Weighted clusters for the SU(4) Heisenberg model on a bond-depleted hyperkagome lattice, J = (1, 0.4)

SU(4) spins, each with four colours, sit on an infinite hyperkagome lattice with 1/4 of its bonds removed. Its 3D cell has six sites (A1 to A3, B1 to B3), and B2(−1,0,0) is B2 shifted by (−1,0,0) cells. Each cell's nine bonds form two symmetry classes:
class 1, J₁ = 1: A1–B1, A1–B2(−1,0,0), A2–B1(0,−1,0), A2–B3, A3–B2, A3–B3(1,1,1) (making chains)
class 2, J₂ = 0.4: A1–A2, A1–A3, A2–A3 (making triangles)
H = Σ J Pᵢⱼ counts each bond once. Pᵢⱼ swaps two sites' colours. Bound the ground-state energy per site, e.

Bounds are rounded outwards (lower ones down, upper ones up). Unless stated otherwise, gaps and percentages come from the printed numbers.

Let p₁, p₂ be the means of ⟨P⟩ over each class. Then e = p₁ + 0.2 p₂. The contents of Young diagrams with at most four rows show p₁ ≥ −1 on a bond and 2p₁ + 2p₂ ≥ −3 on a four-arm star (A1, A2, A3, B1, B2(−1,0,0)). Multiplying by 0.8 and 0.1 and summing gives e ≥ −1.1000.

Any state bounds e from above. These repeat a unit along the given cell vectors, perhaps with commuting or disjoint gates on top, so that interval arithmetic can evaluate them on the infinite lattice.
optimized unit | repeated by | e ≤
six unentangled spins | (1,0,0) (0,1,0) (0,0,1) | 10⁻⁶
three 8-site clusters | (1,2,0) (1,1,2) (1,0,0) | −0.7023
three 8-site clusters joined by three 2-site gates | (1,2,0) (1,1,2) (1,0,0) | −0.7380

For Anderson's cluster bound, spread one cell's total couplings, 6 for p₁ and 1.2 for p₂, over the matching terms in a cluster, to make an operator W. Averaged over its symmetry copies, ⟨W⟩ = 6e in the ground state, so e ≥ λ/6 for its lowest eigenvalue λ. The weights can be tuned, and other terms added with weights that cancel over equivalent places, since neither changes that average. These are five of 38 clusters tried with tuned weights, each the best trade-off of bound and simplicity in its size range, except IV, picked as a weaker contrast:
I, a class-1 bond with three of its four neighbours: A1, B1, B2(−1,0,0), A3, A2(0,1,0)
II, A1 with its four neighbours and two further sites: A1, A2, A3, B1, B2(−1,0,0), A2(0,1,0), A3(−1,0,0)
III, a class-1 bond with its four neighbours and two further sites: A1, B1, A3, A2, B2(−1,0,0), A2(0,1,0), B3(0,1,0), A3(−1,0,0)
IV, a class-2 bond with four of its five neighbours and two further sites: A1, A2, B3, B2(−1,0,0), B1, B1(0,−1,0), A1(0,−1,0), A2(0,1,0)
V, A1 with its four neighbours and four further sites: A1, A2, A3, B1, B2(−1,0,0), A2(0,1,0), A3(−1,0,0), B3(0,1,0), B3(0,1,1)

The table has certified lower bounds on e, with the number of free weights in brackets. The gap is from a row's best bound to the best trial state's energy, relative to 1.0380, that state's depth below the infinite-temperature energy 0.3.
cluster | sites | bonds by class | equal weights | tuned weights | added pair terms | added three-site terms | gap | seconds
I | 5 | 3+1 | −1.0419 | −1.0239 (2) | none free | none free | 28% | 0.2
II | 7 | 4+3 | −0.9567 | −0.8931 (2) | none free | none free | 15% | 0.5
III | 8 | 5+3 | −0.9591 | −0.8762 (6) | −0.8711 (14) | −0.8700 (34) | 13% | 2
IV | 8 | 6+1 | −1.0022 | −0.9939 (2) | none free | none free | 25% | 0.5
V | 9 | 6+3 | −0.9697 | −0.8739 (3) | −0.8689 (5) | not run | 13% | 1
On V, tuned weights close 41% of the gap from −0.9697 and added pair terms 2.2%. The 7 sites of II beat the 8 of IV by 0.1008.

Number the sites of III from 1 to 8. Each row's terms share its weight evenly.
for | terms | equal weight | mean in a ground state of that W | tuned weight
p₁ | 1–2 | 1.2 | −0.536 | 1.91
p₁ | 1–5 | 1.2 | −0.787 | 1.606
p₁ | 2–6 | 1.2 | −0.904 | 1.241
p₁ | 5–8 | 1.2 | −0.947 | 0.831
p₁ | 6–7 | 1.2 | −0.985 | 0.412
p₂ | 1–3 | 0.4 | −0.452 | 0.588
p₂ | 1–4 | 0.4 | −0.452 | 0.589
p₂ | 3–4 | 0.4 | −1.000 | 0.023
Equal weights let p₁ be −0.985 on 6–7 but −0.536 on the equivalent 1–2. Tuning gives these two terms the weights 0.41 and 1.9, and both means become −0.818 in a mixture of the tuned W's lowest states. For the Young diagrams [4,2,1,1], [3,3,1,1], [3,2,2,1], [2,2,2,2], [5,1,1,1], W's lowest levels are −5.2574, −5.2569, −5.2568, −5.1801, −4.8205, and no other sector goes below the least of them. With these rounded weights, interval Cholesky factorization proves W ≥ −5.2575, so e ≥ −0.8763. The table's −0.8762 comes from a separate certificate, with the weights tuned to seven decimals.

That optimum still tells apart operators that the lattice makes equivalent. Added terms equalize the sets (a), (b) and (c) in turn, each the best of up to four tried, using four of the eight further free weights.
set | added terms | mean just before its turn | weight
(a) | P on 2–5 | −0.466 | −0.22
(a) | P on 2–7 | −0.307 | 0.22
(b) | P on 1–7 | 0.220 | 0.05
(b) | P on 2–8 | 0.146 | −0.01
(b) | P on 5–6 | 0.098 | −0.04
(c) | P on 2–4 | 0.127 | 0.03
(c) | P on 3–5 | −0.029 | −0.03
The eight earlier weights are now 2.24, 2.09, 0.87, 0.8, 0, 0.62, 0.55, 0.03. With this rounding, W ≥ −5.2288, so e ≥ −0.8715, a gain of 0.0048. With unrounded weights, the three steps bring 77%, 15% and 8% of the gain. The table's −0.8711 comes from a separate certificate, with all 14 free weights tuned to seven decimals.

The best lower bound is the table's entry for V with added pair terms, whose certificate isn't printed. So −0.8689 ≤ e ≤ −0.7380, which is 0.7380 to 0.8689 below the unentangled state's 0.
uncertified mean | optimum of cluster V | best trial state | difference × coefficient in e
p₁ | −0.8077 | −0.7846 | 0.0231
p₂ | −0.3060 | 0.2327 | 0.1077
The last column adds up to 0.1308, which differs from cluster V's gap of 0.1309 owing to rounding.

Retuning cluster III, without added terms, at other values of J₂ gives these bounds, beside its uncertified means:
J₂ | e ≥ | p₁ | p₂
−0.2 | −0.9136 | −0.86 | 0.50
0 | −0.8718 | −0.87 | 0.27
0.2 | −0.8605 | −0.86 | −0.01
0.6 | −0.9154 | −0.77 | −0.48
0.8 | −0.9734 | −0.70 | −0.69
1.2 | −1.1274 | −0.63 | −0.83
Used as a trial state at another J₂, the original ground state has energy e + (0.5 p₂)(J₂ − 0.4), which can't be below that row's bound. Since e ≤ −0.7380, J₂ = 1.2 gives p₂ ≥ (−1.1274 + 0.7380)/0.4 ≥ −0.974 and J₂ = −0.2 gives p₂ ≤ (−0.9136 + 0.7380)/(−0.3) ≤ 0.586.